A two-dimensional donor in a disc with a magnetic field and a flux line: hypervirial bounds

In effective atomic units, H = ½(−i∇ + A)² − 1/r acts in the 2D continuum region r < 3, with ψ = 0 at r = 3. The vector potential A_φ = 0.25r + 0.5/r describes a uniform field B = 0.5 and a line of 0.5 flux quanta at the centre. States go as e^(imφ). The wave function is regular at r = 0. Use moments of the density to locate E, the lowest level with m = 0, and its force on the wall at r = R = 3, meaning −∂E/∂R at fixed potential. Levels are counted within that sector.

Bounds, including intermediate ones, are rounded outwards (lower ones down, upper ones up), and the e at which the search starts is rounded down. Gaps come from the printed numbers.

Here ½(m/r + A_φ)² = 0.125/r² + 0.125 + 0.03125r², so the kinetic energy has angular momentum 1/2. With r = 3x and e = 18E, u = √r × (radial function) obeys −u″ + Qu = eu, where Q = −6/x + 9/4 + (81/16)x². Let ∫u² dx = 1 and w = u′(1)². For g(0) = 0, the commutator with g∂ + ∂g gives ⟨Dg⟩ = g(1)w, where Dg = ½g‴ + 2(e − Q)g′ − Q′g. So
  g = x: w = 2e + 6⟨1/x⟩ − 9/2 − (81/4)⟨x²⟩
  g = x²: w = 4e⟨x⟩ + 18 − 9⟨x⟩ − (243/8)⟨x³⟩
  g = x³: w = 6e⟨x²⟩ + 3 + 30⟨x⟩ − (27/2)⟨x²⟩ − (81/2)⟨x⁴⟩
  g = x⁴: w = 8e⟨x³⟩ + 12⟨x⟩ + 42⟨x²⟩ − 18⟨x³⟩ − (405/8)⟨x⁵⟩
  g = x⁵: w = 10e⟨x⁴⟩ + 30⟨x²⟩ + 54⟨x³⟩ − (45/2)⟨x⁴⟩ − (243/4)⟨x⁶⟩
  g = x⁶: w = 12e⟨x⁵⟩ + 60⟨x³⟩ + 66⟨x⁴⟩ − 27⟨x⁵⟩ − (567/8)⟨x⁷⟩
  g = x⁷: w = 14e⟨x⁶⟩ + 105⟨x⁴⟩ + 78⟨x⁵⟩ − (63/2)⟨x⁶⟩ − 81⟨x⁸⟩
  g = x⁸: w = 16e⟨x⁷⟩ + 168⟨x⁵⟩ + 90⟨x⁶⟩ − 36⟨x⁷⟩ − (729/8)⟨x⁹⟩
If Dg > 0 inside and g(1) ≤ 0, the two sides have opposite signs, so no level has that e. Dg is linear in e, so checking two energies excludes all between. The windows below are placed knowing the levels, from local-energy bounds.

The terms 0.125 + 0.03125r² are at least 0.125. Removing the wall at r = 3 lowers every level, to the Coulomb level n = 1/2 + 1/2 = 1, so E ≥ −1²/(2·1²) + 0.125 = −0.3750. The search therefore starts at e = −7.

g = 2x − 43x² + 174x³ − 337x⁴ + 361x⁵ − 207x⁶ + 50x⁷ has g(1) = 0 and
  x·Dg = e(4x − 172x² + 1044x³ − 2696x⁴ + 3610x⁵ − 2484x⁶ + 700x⁷) + 12 − 261x + 1563x² − (11427/2)x³ + (115569/8)x⁴ − (47163/2)x⁵ + (212397/8)x⁶ − (94023/4)x⁷ + (117369/8)x⁸ − 4050x⁹.
At e = −7 that is 12 − 289x + 2767x² − (26043/2)x³ + (266545/8)x⁴ − (97703/2)x⁵ + (351501/8)x⁶ − (113623/4)x⁷ + (117369/8)x⁸ − 4050x⁹, which stays above 0.36 on 0 < x < 1, coming closest near x = 0.37.
At e = −6.5 that is 12 − 287x + 2681x² − (24999/2)x³ + (255761/8)x⁴ − (94093/2)x⁵ + (341565/8)x⁶ − (112223/4)x⁷ + (117369/8)x⁸ − 4050x⁹, which stays above 0.1 on 0 < x < 1, coming closest near x = 0.13.
This excludes −7 ≤ e ≤ −6.5.

g = 4x − 123x² + 555x³ − 1206x⁴ + 1525x⁵ − 1154x⁶ + 486x⁷ − 87x⁸ has g(1) = 0 and
  x·Dg = e(8x − 492x² + 3330x³ − 9648x⁴ + 15250x⁵ − 13848x⁶ + 6804x⁷ − 1392x⁸) + 24 − 567x + 3285x² − (24951/2)x³ + (308433/8)x⁴ − 81924x⁵ + (462015/4)x⁶ − (463131/4)x⁷ + (339687/4)x⁸ − 39366x⁹ + (63423/8)x¹⁰.
At e = −6.5 that is 24 − 619x + 6483x² − (68241/2)x³ + (810129/8)x⁴ − 181049x⁵ + (822063/4)x⁶ − (640035/4)x⁷ + (375879/4)x⁸ − 39366x⁹ + (63423/8)x¹⁰, which stays above 0.16 on 0 < x < 1, coming closest near x = 0.41.
At e = −6 that is 24 − 615x + 6237x² − (64911/2)x³ + (771537/8)x⁴ − 173424x⁵ + (794367/4)x⁶ − (626427/4)x⁷ + (373095/4)x⁸ − 39366x⁹ + (63423/8)x¹⁰, which stays above 0.055 on 0 < x < 1, coming closest near x = 0.35.
This excludes −6.5 ≤ e ≤ −6.

g = −6x² + 37x³ − 85x⁴ + 95x⁵ − 53x⁶ + 12x⁷ has g(1) = 0 and
  x·Dg = e(−24x² + 222x³ − 680x⁴ + 950x⁵ − 636x⁶ + 168x⁷) + 3x + 144x² − (2439/2)x³ + (14649/4)x⁴ − 5874x⁵ + (53361/8)x⁶ − (24597/4)x⁷ + (30051/8)x⁸ − 972x⁹.
At e = 3 that is 3x + 72x² − (1107/2)x³ + (6489/4)x⁴ − 3024x⁵ + (38097/8)x⁶ − (22581/4)x⁷ + (30051/8)x⁸ − 972x⁹, which stays above 0.51x on 0 < x < 1, coming closest near x = 0.47.
At e = 8 that is 3x − 48x² + (1113/2)x³ − (7111/4)x⁴ + 1726x⁵ + (12657/8)x⁶ − (19221/4)x⁷ + (30051/8)x⁸ − 972x⁹, which stays above 0.46x on 0 < x < 1, coming closest near x = 0.74.
This excludes 3 ≤ e ≤ 8.

Local-energy bounds show that the lowest level is the only one between e = −6 and 3, with the next Δ ≈ 28.5 higher. For each degree of g, linear programs extend chains of excluded windows inwards from those two values until the steps become small, each aimed part of the way to the known level and checked exactly. On what is left, any g with g(1) = 1 puts w between the extremes of Dg.
degree | new windows | e ≥ | e ≤ | gap/Δ | w ≥ | w ≤ | seconds
4 | 0 | −6.0 | 3.0 | 0.32 | 0 | 15 | 0.06
6 | 0 | −6.0 | 3.0 | 0.32 | 3 | 15 | 0.08
8 | 9 | −5.7 | −2.1 | 0.13 | 4.2 | 7.4 | 0.3
10 | 18 | −5.0 | −3.6 | 0.049 | 4.7 | 5.9 | 0.5
12 | 18 | −4.83 | −4.10 | 0.026 | 4.88 | 5.46 | 0.6
14 | 4 | −4.82 | −4.16 | 0.023 | 4.89 | 5.41 | 0.3
16 | 4 | −4.70 | −4.17 | 0.019 | 4.98 | 5.40 | 0.4
The best of these give −0.262 ≤ E ≤ −0.231, and the force w/(2R³) = w/54 lies between 0.0922 and 0.1000.

The eigenfunction has e ≈ −4.490, ⟨1/x⟩ ≈ 3.685, ⟨x⟩ ≈ 0.3746 and ⟨x²⟩ ≈ 0.1719 (uncertified), so the first relation reads w ≈ −8.980 + 22.110 − 4.500 − 3.481 ≈ 5.15.